The saturation field of the Kondo lattice model on the two-leg ladder

Spin-½ electrons move on an infinite one-dimensional lattice with sites A and B in each cell. Each site i also has a localized spin ½, labelled i′. Each cell's bonds, with the far end's cell offset in brackets, are of two types:
  α (legs): A–A(1), B–B(1), with t = 1
  β (rungs): A–B, with t = 0.7
Each site has three bonds.

  H = −Σ_bonds t T_ij + Σ_sites J_K S_i·S_i′,

with T_ij = Σ_σ (c†_iσ c_jσ + h.c.) and S_i the spin at i. Here J_K = 4. There is n = 1 electron per site. A field adds −ω times the total Sᶻ. What is the least ω = ω_c at which the state with all spins up is a ground state?

Bounds are rounded outwards (lower ones down, upper ones up), and Lanczos's values of Δ up. Percentages come from the printed bounds.

A lower bound on ω_c. The polarized state cannot hop, and is an eigenstate of H with energy 1 per site. If one flipped spin changes H by Δ, a dilute gas of them wins for ω < −Δ. Apply 3 S⁻_A − S⁻_A′ − 3 S⁻_B + S⁻_B′, summed over the cells R with phase exp(ikR) at k = π. Lanczos's recursion from this state has the diagonal elements −3.2, ≈−0.90371, ≈−2.9655, ≈−1.1608, ≈−2.6457 and squared couplings 11.524, ≈8.5071, ≈8.3810, ≈6.2466. Numbers marked ≈ are rounded from exact fractions, which the later steps use. Two vectors give Δ ≤ −5.6354, and further ones −6.6128, −7.0633 and −7.2189.
A larger basis has every configuration, up to translation, that H reaches in a few steps from a flip within one site. With 98 of them, the lowest Δ is about −4.441 at k = 0, −4.761 at π/6, −5.504 at π/3, −6.273 at π/2, −6.886 at 2π/3, −7.276 at 5π/6 and −7.409 at π. At k = π the proved bounds are:
steps | configurations | ω_c is at least
1 | 10 | 5.7363
2 | 18 | 6.7154
3 | 26 | 7.0856
4 | 34 | 7.2359
6 | 50 | 7.3472
9 | 74 | 7.3944
12 | 98 | 7.4088
The flip can also fall apart. A hole at k = π changes H by at most −3.7000, and a distant down electron at k = 0 by at most −3.7000, so ω_c ≥ 7.4, which is no better.

An upper bound. Spread the terms of one cell of H − ωSᶻ over equivalent places in a cluster operator h, or in several (I, II, …). The whole is then a positive sum of symmetric copies of these, so if all spins up is lowest in each, it is an exact ground state. The table has the least ω for which this was proved, with each type of term's total shared equally and with the shares optimized. In equal sharing, each of several clusters counts once for every symmetric copy that it has per cell. All sites are equivalent. Sites are named by position, so B1 is site B of cell 1.
row | sites | bonds | equal weights | optimized | excess over 7.4088 | seconds
(a) | A0 A1; A0 B0 | 1α; 1β | 8.325 | 7.759 | 4.7% | 0.2
(b) | A0 B0 A1 | 1α 1β | 8.638 | 7.651 | 3.3% | 0.2
(c) | A0 B0 A1 B1 | 2α 2β | 7.598 | 7.598 | 2.6% | 0.5
(d) | A0 A1 B1 A2 | 2α 1β | 8.531 | 7.593 | 2.5% | 0.9

Row (a), with sites numbered from 1 as listed, has bonds α 12 in I and β 12 in II. At ω = 7.76, take
  h on I = −2 T_12 + 5.849(S_1·S_1′ + S_2·S_2′)/2 − 11.451(Sᶻ_1 + Sᶻ_2)/2 − 11.341(Sᶻ_1′ + Sᶻ_2′)/2.
  h on II = −0.7 T_12 + 2.151(S_1·S_1′ + S_2·S_2′)/2 − 4.069(Sᶻ_1 + Sᶻ_2)/2 − 4.179(Sᶻ_1′ + Sᶻ_2′)/2.
All spins up has −9.93375 and −3.58625. With Sᶻ lower by ½, 1, 3/2, … the lowest levels exceed that by about 0.13, 0.001, 3.36, 4.47, 9.02, 11.35, 17.20, 22.79 on I; 0.05, 0.0005, 1.19, 1.62, 3.29, 4.17, 6.26, 8.25 on II. So ω_c ≤ 7.76. The table's 7.759 has a separate certificate, not shown, with less rounded coefficients.

Row (b) has bonds α 13, β 12. At ω = 7.66, take
  h = −2 T_13 − 0.7 T_12 + 5.314 S_1·S_1′ + 2.686 S_3·S_3′ − 8.55 Sᶻ_1 − 1.253 Sᶻ_2 − 5.517 Sᶻ_3 − 10.178 Sᶻ_1′ − 0.006 Sᶻ_2′ − 5.136 Sᶻ_3′.
All spins up has −13.32. The levels exceed that by about 0.07, 0.006, 0.08, 0.01, 0.86, 1.64, 5.07, 6.50, 11.38, 15.16, 23.79, 30.64. So ω_c ≤ 7.66. The table's 7.651 has a separate certificate.

Row (c) has bonds α 13 24, β 12 34. At ω = 7.6, take
  h = −2(T_13 + T_24)/2 − 0.7(T_12 + T_34)/2 + 8(S_1·S_1′ + S_2·S_2′ + S_3·S_3′ + S_4·S_4′)/4 − 15.2(Sᶻ_1 + Sᶻ_2 + Sᶻ_3 + Sᶻ_4)/4 − 15.2(Sᶻ_1′ + Sᶻ_2′ + Sᶻ_3′ + Sᶻ_4′)/4.
All spins up has −13.2. The levels exceed that by about 0.05, 0.001, 0.64, 1.11, 2.75, 3.66, 5.52, 6.39, 9.32, 11.26, 14.15, 16.31, 19.64, 22.80, 26.65, 30.40. So ω_c ≤ 7.6. The table's 7.598 has a separate certificate.

Result: 7.4088 ≤ ω_c ≤ 7.593. So no larger complex can lie more than 0.1842 per flip below the best of the trial states. The upper bound comes from row (d), by a separate certificate that is not shown.